Ground-state bootstrap of a Fermi–Pasta–Ulam–Tsingou chain with fixed ends

On the whole of ℝ², with ħ = 1, H = ½(p_x² + p_y²) + V and
  V = 0.5[x² + (y − x)² + y²] + [x³ + (y − x)³ − y³] + [x⁴ + (y − x)⁴ + y⁴] − 3x².
Bound the ground energy E₀ on both sides.

Bounds, including derived ones, are rounded outwards (lower ones down, upper ones up). Widths, growth factors and percentages come from the printed numbers, and keep two significant digits.

Expanded, V = 2x⁴ − 4x³y + 6x²y² − 4xy³ + 2y⁴ + 3x²y − 3xy² − 2x² − xy + y². The partial derivatives of V are
  V_x = 8x³ − 12x²y + 12xy² − 4y³ + 6xy − 3y² − 4x − y
  V_y = −4x³ + 12x²y − 12xy² + 8y³ + 3x² − 6xy − x + 2y
Stationarity, ⟨[H, O]⟩ = 0, gives
  O = xp_x: ⟨p_x²⟩ = 8⟨x⁴⟩ − 12⟨x³y⟩ + 12⟨x²y²⟩ − 4⟨xy³⟩ + 6⟨x²y⟩ − 3⟨xy²⟩ − 4⟨x²⟩ − ⟨xy⟩
  O = yp_y: ⟨p_y²⟩ = −4⟨x³y⟩ + 12⟨x²y²⟩ − 12⟨xy³⟩ + 8⟨y⁴⟩ + 3⟨x²y⟩ − 6⟨xy²⟩ − ⟨xy⟩ + 2⟨y²⟩
  O = p_x: 8⟨x³⟩ − 12⟨x²y⟩ + 12⟨xy²⟩ − 4⟨y³⟩ + 6⟨xy⟩ − 3⟨y²⟩ − 4⟨x⟩ − ⟨y⟩ = 0
  O = p_y: −4⟨x³⟩ + 12⟨x²y⟩ − 12⟨xy²⟩ + 8⟨y³⟩ + 3⟨x²⟩ − 6⟨xy⟩ − ⟨x⟩ + 2⟨y⟩ = 0
So E₀ = ⟨ε⟩, with ε = 6x⁴ − 12x³y + 18x²y² − 12xy³ + 6y⁴ + 7.5x²y − 7.5xy² − 4x² − 2xy + 2y².

Every state has ⟨O†O⟩ ≥ 0, and the ground state also has ⟨O†[H, O]⟩ ≥ 0, as O cannot lower its energy. For O = ∂_x + W, with a polynomial W, these are ⟨P⟩ ≥ 0 and ⟨N⟩ ≥ 0, where
  P = xV_x + W² − W_x, N = ½V_xx − 2WV_x + 0.5|∇W|², and likewise in the other variables.

From below:
  O = ∂_x + 0.3 + 1.1x − 1.2y − 0.5x² + 1.5xy − 1.1y²: P₁ = 8.25x⁴ − 13.5x³y + 15.35x²y² − 7.3xy³ + 1.21y⁴ − 1.1x³ + 10.5x²y − 9.02xy² + 2.64y³ − 3.09x² − 2.74xy + 0.78y² + 1.66x − 2.22y − 1.01
  O = ∂_y + 0.3 − 1.1x + 2.6y + 0.3x² − 0.4xy − 0.6y²: P₂ = 0.09x⁴ − 4.24x³y + 11.8x²y² − 11.52xy³ + 8.36y⁴ − 0.66x³ + 5.44x²y − 6.76xy² − 3.12y³ + 1.39x² − 6.96xy + 8.4y² − 0.26x + 2.76y − 2.51
  ε − 0.5P₁ − 0.5P₂ = 1.83x⁴ − 3.13x³y + 4.425x²y² − 2.59xy³ + 1.215y⁴ + 0.88x³ − 0.47x²y + 0.39xy² + 0.24y³ − 3.15x² + 2.85xy − 2.59y² − 0.7x − 0.27y + 1.76
This equals 0.2 + vᵀGv, where the positive pivots of G's Gaussian elimination show that it is a sum of squares:
  v = (y², xy, x², y, x, 1), G = [1.215, −1.295, 1.42, 0.12, 0.299, −1.33; −1.295, 1.585, −1.565, −0.104, −0.361, 1.42; 1.42, −1.565, 1.83, 0.126, 0.44, −1.65; 0.12, −0.104, 0.126, 0.07, 0.005, −0.135; 0.299, −0.361, 0.44, 0.005, 0.15, −0.35; −1.33, 1.42, −1.65, −0.135, −0.35, 1.56], pivots ≈ 1.2, 0.20, 0.16, 0.055, 0.023, 0.021
Hence E₀ ≥ 0.2.

Give weight 1 to x and y and weight 2 to each momentum. Both conditions, for all O up to a total weight, and stationarity, for products of two such O, form a semidefinite program in the moments. Its least and greatest ⟨H⟩ bound E₀, and its duals are checked exactly. The width between the bounds is relative to the zero-point energy, E₀ − min V ≈ 3.41.

constraints | free moments | lower | upper | width | seconds
⟨V⟩ with position moments only | 14 | −2.2394 | none | — | 0.009
weight 2, without ⟨O†[H, O]⟩ ≥ 0 | 11 | 0.35 | none | — | 0.01
weight 2 (8 operators) | 15 | 0.35 | 1.94 | 0.47 | 0.02
weight 3 (16 operators) | 33 | 1.129 | 1.42 | 0.085 | 0.06
weight 4 (30 operators) | 50 | 1.16635 | 1.197 | 0.0090 | 0.3
weight 5 (50 operators) | 83 | 1.1666844 | 1.166741 | 1.7×10⁻⁵ | 2
weight 6 (80 operators) | 113 | 1.16668855 | 1.16668872 | 5.0×10⁻⁸ | 11

Trial states give E₀ ≤ 1.56 (Hartree product) and E₀ ≤ 1.16668860 (44 oscillator states a variable). The bootstrap's upper bound passes the first at weight 3.

With constraints left out at weight 5, each bound's distance from the opposite end of the best interval, [1.16668855, 1.16668860], grows by the factor in brackets:

restriction | lower | upper
momenta appear in no product | 1.128 (×9200) | 1.61 (×8500)
no product of two momenta | 1.16637 (×76) | 1.207 (×770)
⟨O†O⟩ only without momenta | 1.16630 (×93) | 1.1731 (×120)
⟨O†[H, O]⟩ ≥ 0 only to weight 4, stationarity kept | 1.16635 (×81) | 1.197 (×580)
⟨O†O⟩ only to weight 4 | 1.166641 (×11) | 1.1711 (×84)

The same constraints bound other means. The further columns are uncertified.

mean of | certified at weight 5 | a loose optimum at weight 2, without ⟨O†[H, O]⟩ ≥ 0 | Hartree product state
x | [−0.36806, −0.36781] | −0.18 | −0.71
y | [−0.22181, −0.22167] | −0.14 | −0.45
x² | [0.63183, 0.63198] | 0.97 | 0.74
y² | [0.29868, 0.29872] | 0.37 | 0.33
xy | [0.28045, 0.28054] | 0.40 | 0.32
x⁴ | [0.87884, 0.87911] | 1.12 | 0.99
p_x² | [0.91379, 0.91395] | 0.52 | 1.19

The covariance of x and y is in [0.19881, 0.19901], so they are correlated. The variance of x is at least 0.496, so the dipole sum rule makes its polarizability at least 4 × 0.496² ≥ 0.984. A Gaussian with variances 0.19 and 0.13, centred at (−0.73, −0.46), gives E₀ ≤ 1.643, above the best upper bound by 14% of the zero-point energy.